The hyperfine ground state of a metal ion with 16 nuclei

A spin 3/2, S₁, has H = Σ A S₁·I (model values, MHz) with 1 × ⁵¹V (I = 7/2, A = 12), 2 × ³¹P (I = 1/2, A = 10), 6 × ¹⁹F (I = 1/2, A = 4), 1 × ¹H (I = 1/2, A = 3), 2 × ¹⁹F (I = 1/2, A = 2) and 4 × ¹⁴N (I = 1, A = 1). Bound the lowest energy E₀.

Bounds are rounded outwards (lower ones down, upper ones up), term by term in the sums for δ. Errors come from the printed bounds.

E₀ is at least the sum of the minima of H's parts, and for spins a ≤ b a dot product lies between −a(b+1) and ab. Nucleus by nucleus, E₀ ≥ −12×(3/2)×(7/2 + 1) − 2×10×(1/2)×(3/2 + 1) − 6×4×(1/2)×(3/2 + 1) − 3×(1/2)×(3/2 + 1) − 2×2×(1/2)×(3/2 + 1) − 4×1×1×(3/2 + 1) = −154.75.

Call the groups' total spins S₂ to S₇. A star of bonds has no sign problem, so by Perron–Frobenius the ground state has each at its largest size, K = 7/2 for S₂, 2×1/2 = 1 for S₃, 6×1/2 = 3 for S₄, 1/2 for S₅, 2×1/2 = 1 for S₆ and 4×1 = 4 for S₇. Lieb–Mattis gives its total spin, S = |7/2 + 1 + 3 + 1/2 + 1 + 4 − 3/2| = 23/2. The collinear state gives E₀ ≤ −(3/2)×(12×7/2 + 10×1 + 4×3 + 3×1/2 + 2×1 + 1×4) = −107.25, and group by group E₀ ≥ −12×(3/2)×(7/2 + 1) − 10×1×(3/2 + 1) − 4×(3/2)×(3 + 1) − 3×(1/2)×(3/2 + 1) − 2×1×(3/2 + 1) − 1×(3/2)×(4 + 1) = −146.25.

Slice the couplings into nested layers, each with one coupling to a sum of spins S(…):
  2 S₁·S₂ ≥ −2×(3/2)×(7/2 + 1) = −13.5
  6 S₁·S(2,3) ≥ −6×(3/2)×(9/2 + 1) = −49.5
  S₁·S(2,3,4) ≥ −1×(3/2)×(15/2 + 1) = −12.75
  S₁·S(2,3,4,5) ≥ −1×(3/2)×(8 + 1) = −13.5
  S₁·S(2…6) ≥ −1×(3/2)×(9 + 1) = −15
  S₁·S(2…7) ≥ −1×(3/2)×(13 + 1) = −21
So E₀ ≥ −125.25.

Split S₁ into 3 spins 1/2, and minimize each alone. For spin 1/2 and A > 0 the ground state has every group up and the central spin down, mixed with single flip-flops. Its energy is −ΣAK/2 − δ, where the secular equation reads δ = Σ A²K/(2ΣAK + 2δ − A). Here 2ΣAK = 143 and A²K = 12²×7/2 = 504, 10²×1 = 100, 4²×3 = 48, 3²×1/2 = 4.5, 2²×1 = 4, 1²×4 = 4. The right side falls with δ, so upper and lower bounds alternate, starting from half the largest A:
  δ ≤ 6 gives δ ≥ 504/143 + 100/145 + 48/151 + 4.5/152 + 4/153 + 4/154 ≥ 3.524 + 0.689 + 0.317 + 0.029 + 0.026 + 0.025 = 4.61
  δ ≥ 4.61 gives δ ≤ 504/140.22 + 100/142.22 + 48/148.22 + 4.5/149.22 + 4/150.22 + 4/151.22 ≤ 3.595 + 0.704 + 0.324 + 0.031 + 0.027 + 0.027 = 4.708
  δ ≤ 4.708 gives δ ≥ 504/140.416 + 100/142.416 + 48/148.416 + 4.5/149.416 + 4/150.416 + 4/151.416 ≥ 3.5893 + 0.7021 + 0.3234 + 0.0301 + 0.0265 + 0.0264 = 4.6978
  δ ≥ 4.6978 gives δ ≤ 504/140.3956 + 100/142.3956 + 48/148.3956 + 4.5/149.3956 + 4/150.3956 + 4/151.3956 ≤ 3.5899 + 0.7023 + 0.3235 + 0.0302 + 0.0266 + 0.0265 = 4.699
So E₀ ≥ −3×(143/4 + 4.699) = −121.347.

From above, couple spins of sizes a and b to c (a ⊗ b → c), step by step. In a coupled state Sᵢ acts as gᵢS(X) (projection theorem), with g = 1 at first. Joining X to Y adds the energy G times the product S(X)·S(Y), where G = Σ A gᵢgⱼ over the bonds between them:
  Align S(2,3,4) to 15/2: g = 2/15 for spin 1, 2/5 for spin 3 and 7/15 for spin 7/2.
  Align S(5,6,7) to 11/2: g = 1/11 for spin 1/2, 2/11 for spin 1 and 8/11 for spin 4.
  S₁ with S(2,3,4), 3/2 ⊗ 15/2 → 6: product (42 − 3.75 − 63.75)/2 = −12.75, G = 12×(7/15) + 10×(2/15) + 4×(2/5) = 128/15, energy −108.8; g scales by (3.75 − 12.75)/42 = −3/14 and 17/14.
  S(1,2,3,4) with S(5,6,7), 6 ⊗ 11/2 → 23/2: product (143.75 − 42 − 35.75)/2 = 33, G = 3×(−3/14)×(1/11) + 2×(−3/14)×(2/11) + 1×(−3/14)×(8/11) = −45/154, energy −135/14.
So E₀ ≤ −108.8 − 135/14 = −8291/70, with S = 23/2.

Diagonalizing 75 states certifies −121.00 ≤ E₀ ≤ −120.99 MHz. Measured from the upper end, and relative to the 13.74 that it gains below the collinear state, the errors are 246% for nuclei, 184% for groups, 31% for layers, 2.6% for δ and 19% for the coupled state. At total Sᶻ = 23/2, ⟨Sᶻ⟩ ≈ −1.296 for S₁, 3.349 for S₂, 0.969 for S₃, 2.984 for S₄, 0.498 for S₅, 0.999 for S₆ and 3.999 for S₇, which add up to it apart from rounding.